Error bounds on the spin population of Si in quartet MgSi⁺

MgSi⁺ has a bond of 2.47 Å, with z pointing from Mg to Si. Ĥ is the Coulomb Hamiltonian of 5 electrons (20 more are frozen) in 8 orbitals: 7σ² 8σ¹ 3π² of Hartree–Fock (ROHF) in cc-pVTZ, and the 4 virtual combinations closest to the ANO-RCC-MB space. Its rounded integrals define a finite-basis problem, not the continuum one. Energies are in mEh, with totals counted from E(ROHF) = −488.234 Eh. The spin-averaged Fock levels are 7σ −734 (74% on Si), 8σ −368 (64% on Si), 3π −285 (88% on Si), 9σ −193 (78% on Mg), 4π −98 (88% on Mg) and 10σ 55 (60% on Mg). Percentages are uncertified weights of orbitals on atoms and, below, of vectors in excitations i → a of the ROHF determinant (only the largest are listed).

ψ is the lowest of 144 ⁴A₂ states (in C₂v), and A is the spin population of Si, n↑ − n↓ on that atom for the largest S_z. Operators are projected on these states. Atomic orbitals are the valence ANO-RCC-MB functions, projected on the active orbitals and Löwdin-orthogonalized. Enclose ⟨A⟩ in ψ from the means E, a and standard deviations σ, Δ of Ĥ, A in trial states φ: configuration interaction truncated by excitation rank. A sharp floor under the second level may be used. Bounds are rounded outwards. Widths are taken from the printed bounds; other table entries, intermediate steps and diagnostics use unrounded values.

As an exception, ratios quoted in the text come from the printed numbers. Bounds on sin θ and the margin after ± are rounded up, and the worst-case cos θ down.

The one-electron matrix of n↑ has the rounded eigenvalues 0 (×4), 1 (×4). Filling the unrounded ones from either end with 4 up spins and 1 down spin gives A₋ = −1 ≤ A ≤ A₊ = 4. Shell by shell, ROHF gives 0.6415 (8σ) + 2×0.8778 (3π) ≈ 2.397. The determinant's Δ² = 0.782² is 35% 3π → 4π, 27% 7σ → 10σ and 20% 8σ → 9σ, and its σ² = 119² is 15% 7σ 3π → 8σ 4π, 11% 7σ² → 10σ² and 10% 7σ 8σ → 3π 4π. The second ⁴A₂ level (73% 8σ → 9σ), rounded down, is β = 81. A verified Cholesky factorization of Ĥ − β plus a rank-one term proves that only ψ lies below it (this step needs the whole matrix, and is not timed below).

Write ψ = φ cos θ + χ sin θ, with χ ⊥ φ. Any admixture of levels above β adds to the spread of φ's energy, so (Temple, Eckart) tan θ ≤ σ/(β − E), which for CISD is 26.66/(81 + 24.5): at worst, sin θ = 0.246 and cos θ = 0.9692. If B ⪰ 0 has mean b in φ, Cauchy–Schwarz gives ⟨B⟩ ≥ ⟨ψ|B|φ⟩²/b ≥ (b cos θ − Δ sin θ)²/b for a positive bracket (Weinhold). Here a = 2.275 and Δ = 0.8095. For B = A + 1 the bracket is 3.275×0.9692 − 0.8095×0.246 = 2.975, so ⟨A⟩ ≥ −1 + 2.975²/3.275 ≈ 1.70. For B = 4 − A the bracket is 1.725×0.9692 − 0.8095×0.246 = 1.473, so ⟨A⟩ ≤ 4 − 1.473²/1.725 ≈ 2.75. Without Δ, the bound a ± (A₊ − A₋) sin θ = 2.275 ± 1.23 is 2.3 times as wide.

The same steps for each trial state, with the milliseconds taken to find it, give:
φ | dimension | ms | E | σ | a | Δ | sin θ ≤ | lower | upper
ROHF | 1 | <0.1 | 0.0 | 119 | 2.397 | 0.782 | 0.828 | −0.54 | 3.97
CIS | 14 | 0.2 | −6.9 | 103 | 2.370 | 0.798 | 0.762 | −0.27 | 3.88
CISD | 59 | 0.4 | −24.5 | 26.7 | 2.275 | 0.809 | 0.246 | 1.70 | 2.75
CISDT | 116 | 0.7 | −25.1 | 7.90 | 2.282 | 0.806 | 0.0743 | 2.14 | 2.41
CISDTQ | 142 | 1 | −25.2 | 1.50 | 2.281 | 0.806 | 0.0142 | 2.257 | 2.304

The ROHF value, 2.3971, is first excluded by CISDTQ, and that proves that correlation in this space lowers ⟨A⟩ by 0.093 to 0.141. ⟨A⟩ is positive, as CISD is the first to prove. The width at CISDTQ is 41% of 0.116, the distance from ROHF's 2.397 to the uncertified true 2.281.

Diagonalization (uncertified) gives E₀ = −25.18 and ⟨A⟩ = 2.2807, and locates the slack. For some of the trial states, the table compares the bound on sin θ that an exact E₀ would allow with the true value, and then shows what the error χ is made of and how much it changes ⟨A⟩:
φ | E − E₀ | Eckart's √((E − E₀)/(β − E₀)) | true sin θ | χ | unsigned cosine of χ and (A − a)φ | linear term, sin 2θ ⟨χ, Aφ⟩ | ⟨A⟩ − a
CISD | 0.73 | 0.083 | 0.031 | 81% triples | 0.14 | 0.0069 | 0.0061
CISDT | 0.045 | 0.021 | 0.0060 | 90% quadruples | 0.089 | −0.00085 | −0.00089
CISDTQ | 0.0011 | 0.0032 | 0.00074 | 96% 5-fold excitations | 0.0040 | −4.7×10⁻⁶ | −5.7×10⁻⁶

At CISDT, the bound on sin θ is 12 times the truth: it allows for an error only 106 above E₀, while the root-mean-square excitation is 1320. For CISDT, (A − a)φ is 95% singles and χ mainly quadruples, and taking the two as parallel overstates the linear term 11-fold.

With CISDTQ's sin θ ≤ 0.0142, other observables are bounded too:
observable | range | ROHF | a | Δ | lower | upper
spatial extent, Σr² over the 5 active electrons, about the centre of nuclear charge (in a₀²) | [44.9, 133.5] | 54.54 | 55.97 | 10.5 | 55.67 | 56.29
dipole moment μ_z, Σqz over all charges q, about the centre of nuclear charge (in D) | [−21.9, 49.5] | −6.88 | −5.67 | 7.66 | −5.90 | −5.44

Varying Mg–Si, with new orbitals, CISDTQ gives:
Mg–Si | β − E | σ | sin θ ≤ | range | a | Δ | lower | upper
2.10 Å | 124 | 1.44 | 0.0117 | [−1, 4] | 2.365 | 0.832 | 2.345 | 2.385
2.47 Å | 106 | 1.50 | 0.0142 | [−1, 4] | 2.281 | 0.806 | 2.257 | 2.304
2.90 Å | 91 | 1.26 | 0.0139 | [−1, 4] | 2.107 | 0.684 | 2.087 | 2.127
3.30 Å | 90 | 0.758 | 0.00840 | [−1, 4] | 2.013 | 0.501 | 2.004 | 2.022
4.00 Å | 98 | 0.215 | 0.00220 | [−1, 4] | 1.9918 | 0.251 | 1.9906 | 1.9930

So ⟨A⟩ falls at each step from 2.10 Å to 4.00 Å.